Quantum bond vibrations in an acyclic C₁₄H₁₆ skeleton

In a Su–Schrieffer–Heeger model without Coulomb terms, 14 π electrons in all, each of spin ½, move on 14 carbon atoms, bonded along 1–2–3–4–5–6–7–8–9–10, 5–13–14, 7–12, 8–11. The one-electron matrix h has −t on each of the 13 bonds, and each t is the coordinate of its own untruncated oscillator, with the potential (t − 1)²/κ and the quantum ω. In units of an unstrained bond's hopping, κ = 1 and ω = 0.1. Enclose the ground energy E, counted from the free oscillators' zero-point energy.

Bounds are rounded outwards (lower ones down, upper ones up), and both terms of a bond's energy are rounded so as to lower it. The tables' gaps come from the printed numbers.

At t = 1, det(x + h) = x¹⁴ − 13x¹² + 63x¹⁰ − 143x⁸ + 158x⁶ − 81x⁴ + 17x² − 1. The occupied Hückel levels are −2.188, −1.888, −1.498, −1.166, −0.788, −0.575, −0.306, which give −16.818. A Lewis structure that doubles 1–2, 3–4, 5–6, 7–12, 8–11, 9–10, 13–14, at t = 2, gives E ≤ −7·3 = −21.

At any geometry the electrons' energy is at least −tr|X|, with X = h − μ, and tr|X| ≤ tr(A + XA⁻¹X)/2 for every matrix A > 0. That is quadratic in the t's, so H lies above a set of softened harmonic oscillators. For μ = 0 and a diagonal A, each atom adds −A/2. A bond gains −ct², with c the mean of 1/A on its two atoms, and its ground energy is −c/(1 − κc) + (ω/2)(√(1 − κc) − 1).
A = 2.4, as in McClelland's bound, gives E ≥ −14·1.2 − 13(0.7143 + 0.0119) = −26.2406. Better, take A = 1.9 on the five atoms with one bond, 2.4 on the six atoms with two bonds and 2.9 on the three atoms with three bonds:
three bonds of type 1–2: c = 215/456, 1 − κc = 241/456, energy −0.8922 − 0.0137
two bonds of type 1–3: c = 240/551, 1 − κc = 311/551, energy −0.7718 − 0.0125
two bonds of type 2–2: c = 5/12, 1 − κc = 7/12, energy −0.7143 − 0.0119
five bonds of type 2–3: c = 265/696, 1 − κc = 431/696, energy −0.6149 − 0.0107
one bond of type 3–3: c = 10/29, 1 − κc = 19/29, energy −0.5264 − 0.0096
So E ≥ −(5·1.9 + 6·2.4 + 3·2.9)/2 − 3·0.9059 − 2·0.7843 − 2·0.7262 − 5·0.6256 − 1·0.536 = −25.7027.

From above, relaxing the bonds to t = 1 + κp, with p the bond order, moves the levels to −3.39, −2.99, −2.52, −2.09, −1.59, −1.29, −0.82, at an elastic cost of 6.377. From the unrounded levels, that determinant gives E ≤ −22.999, and mixing in states with one phonon and one electron–hole pair gives E ≤ −23.039 (30 ms). The unrounded levels' HOMO–LUMO gap goes from 0.612 to 1.646. The tables give upper minus lower bound relative to the upper bound's gain over Hückel, here 6.221. The choice A = |X|, with μ at the Fermi level, makes the inequality exact at one geometry. At the relaxed one its diagonal is 1.80, 2.28, 2.12, 2.13, 2.42, 1.99, 2.53, 2.50, 2.26, 1.85, 1.73, 1.66, 2.26, 1.83. The first two rows are worked above, and each later bound is a separate certificate with a full matrix A.
A | E ≥ | gap
a number | −26.2406 | 51%
by number of bonds | −25.7027 | 43%
|X| with every t ≈ 1.64 | no bound: the oscillators are unstable | undefined
|X| at the relaxed geometry | −23.226 | 3.0%
optimized (10 ms) | −23.224 | 3.0%

At the relaxed geometry the comparison potential touches the true one and is convex, so for classical nuclei that geometry is the global minimum (to 10⁻⁶ in energy). The optimized A leaves frequencies of 0.46, 0.51, 0.55, 0.59, 0.59, 0.63, 0.65, 0.71, 0.73, 0.76, 0.77, 0.79, 0.80 times ω. Against the determinant it loses 0.225, 0.98% of that in the potential's minimum and 99.02% in zero-point energy, while the phonon admixture gains 0.040. Uncertified:
bonds | Hückel p | relaxed t | mean t in the lower bound
1–2 | 0.87 | 1.93 | 1.92
2–3 | 0.49 | 1.35 | 1.36
3–4 | 0.78 | 1.88 | 1.85
4–5 | 0.47 | 1.36 | 1.37
5–6 | 0.70 | 1.82 | 1.79
5–13 | 0.43 | 1.33 | 1.33
6–7 | 0.48 | 1.36 | 1.37
7–8 | 0.37 | 1.29 | 1.29
7–12 | 0.79 | 1.88 | 1.86
8–9 | 0.41 | 1.31 | 1.31
8–11 | 0.83 | 1.91 | 1.89
9–10 | 0.91 | 1.95 | 1.94
13–14 | 0.90 | 1.94 | 1.93

one change | range of relaxed t | E ≥, relaxed A | E ≥, optimized A | E ≤ | gap
ω = 0.03 | as above | −23.068 | −23.068 | −23.011 | 0.92%
ω = 0.3 | as above | −23.680 | −23.661 | −23.111 | 8.7%
ω = 0.5 | as above | −24.133 | −24.082 | −23.175 | 14%
ω = 1 | as above | −25.266 | −25.083 | −23.308 | 27%
κ = 0.1 | 1.04 to 1.09 | −17.451 | −17.451 | −17.422 | 4.8%
κ = 0.2 | 1.07 to 1.18 | −18.086 | −18.085 | −18.031 | 4.5%
κ = 0.3 | 1.10 to 1.28 | −18.722 | −18.721 | −18.644 | 4.2%
κ = 1.2 | 1.33 to 2.15 | −24.533 | −24.530 | −24.324 | 2.7%
κ = 1.5 | 1.38 to 2.44 | −26.507 | −26.504 | −26.273 | 2.4%